A wire network of four cells at flux 1/5 per square

1 1 1 ·
2 3 3 4
2 3 3 4

Equal digits mark the unit squares of one cell, and thin wires follow the cells' outlines. With f = 1/5 flux quanta per square, bound the lowest eigenvalue λ of (−i d/ds − a)², where a is the vector potential along a wire and junctions are Kirchhoff. In a superconductor, λ sets the Little–Parks shift of Tc.

Bounds are rounded outwards (lower ones down, upper ones up). Percentages come from the printed bounds.

From the picture's lower left corner, the junctions are at A(0, 2), B(1, 2), C(3, 2), D(1, 0), E(3, 0). A ring of length P whose flux is δ from an integer costs at least (2πδ/P)². Share out each wire's kinetic energy among rings:

cells enclosed | wires | P | flux | level | share | share×level ≥
1 | AB AC BC | 8 | 3/5 | π²/100 | 1/5 | 0.0197
2 | AB AD BD | 6 | 2/5 | 4π²/225 | 1/5 | 0.0350
3 | BC BD CE DE | 8 | 4/5 | π²/400 | 2/5 | 0.0098
4 | CE CE′ | 6 | 2/5 | 4π²/225 | 1/5 | 0.0350
1, 3 | AB AC BD CE DE | 12 | 7/5 | π²/225 | 2/5 | 0.0175
2, 3, 4 | AB AD BC CE′ DE | 12 | 8/5 | π²/225 | 1/5 | 0.0087

No wire's shares may exceed 1 in all, and each wire collects share×level from every ring through it. The phase θ is for later.

wire | cells beside it | ℓ | θ = 2πf∫x dy | share used | cost per probability
AB | 1, 2 | 1 | 0 | 1 | 0.0197 + 0.0350 + 0.0175 + 0.0087 = 0.0809
AC | 1 | 5 | −6π/5 | 3/5 | 0.0197 + 0.0175 = 0.0372
AD | 2 | 3 | 0 | 2/5 | 0.0350 + 0.0087 = 0.0437
BC | 1, 3 | 2 | 0 | 4/5 | 0.0197 + 0.0098 + 0.0087 = 0.0382
BD | 2, 3 | 2 | −4π/5 | 1 | 0.0350 + 0.0098 + 0.0175 = 0.0623
CE | 3, 4 | 2 | −12π/5 | 1 | 0.0098 + 0.0350 + 0.0175 = 0.0623
CE′ | 4 | 4 | −16π/5 | 2/5 | 0.0350 + 0.0087 = 0.0437
DE | 3 | 2 | 0 | 1 | 0.0098 + 0.0175 + 0.0087 = 0.0360

The cheapest wire bounds the whole, so λ ≥ 0.0360, set by DE. From above, London's trial state has constant modulus. If its phase winds (1, 0, 1, 0) times around the cells, its loop currents 2πj obey Kirchhoff's equations, with lengths as resistances and winding − flux as the source:

8j₁ − j₂ − 2j₃ = 1 − 3/5
−j₁ + 6j₂ − 2j₃ = −2/5
−2j₁ − 2j₂ + 8j₃ − 2j₄ = 1 − 4/5
−2j₃ + 6j₄ = −2/5

Thus j ≈ (0.0442, −0.0575, 0.0055, −0.0648), and Σj×(right side) ≈ 0.06770. Times 4π², over the total length 21, this gives λ ≤ 0.1273. The windings (0, 1, 1, 0) give the next-lowest value, 0.2273.

Solving on each wire gives an exact count. The levels below k² number Σ⌊kℓ/π⌋ plus the negative pivots of the Hermitian matrix with diagonal Σ cot kℓ and off-diagonals −Σexp(iθ)/sin kℓ.

Here every kℓ is below π, so only the pivots count.

k | pivots, A to E | count
0.3488 | 3.15, 2.42, 1.67, 1.85, 0.0040 | 0
0.3489 | 3.15, 2.42, 1.67, 1.85, −0.00025 | 1

The count gives 0.121661 ≤ λ ≤ 0.121732. The rings reach 30% of that upper bound, and London's exceeds it by 4.6%.

The three methods at this and other fields:

flux f | rings' bound, best shares | λ | London's bound | windings
1/20 | 0.0261 | 0.0434 to 0.0435 | 0.0445 | (0, 0, 0, 0)
1/10 | 0.0393 | 0.0807 to 0.0808 | 0.0943 | (0, 0, 1, 0)
1/5 | 0.0372 | 0.121661 to 0.121732 | 0.128 | (1, 0, 1, 0)
3/10 | 0.0328 | 0.0939 to 0.0940 | 0.112 | (1, 1, 1, 1)
2/5 | 0.0353 | 0.0845 to 0.0846 | 0.106 | (1, 1, 2, 1)
1/2 | 0.0244 | 0.0385 to 0.0386 | 0.0670 | (2, 1, 2, 1)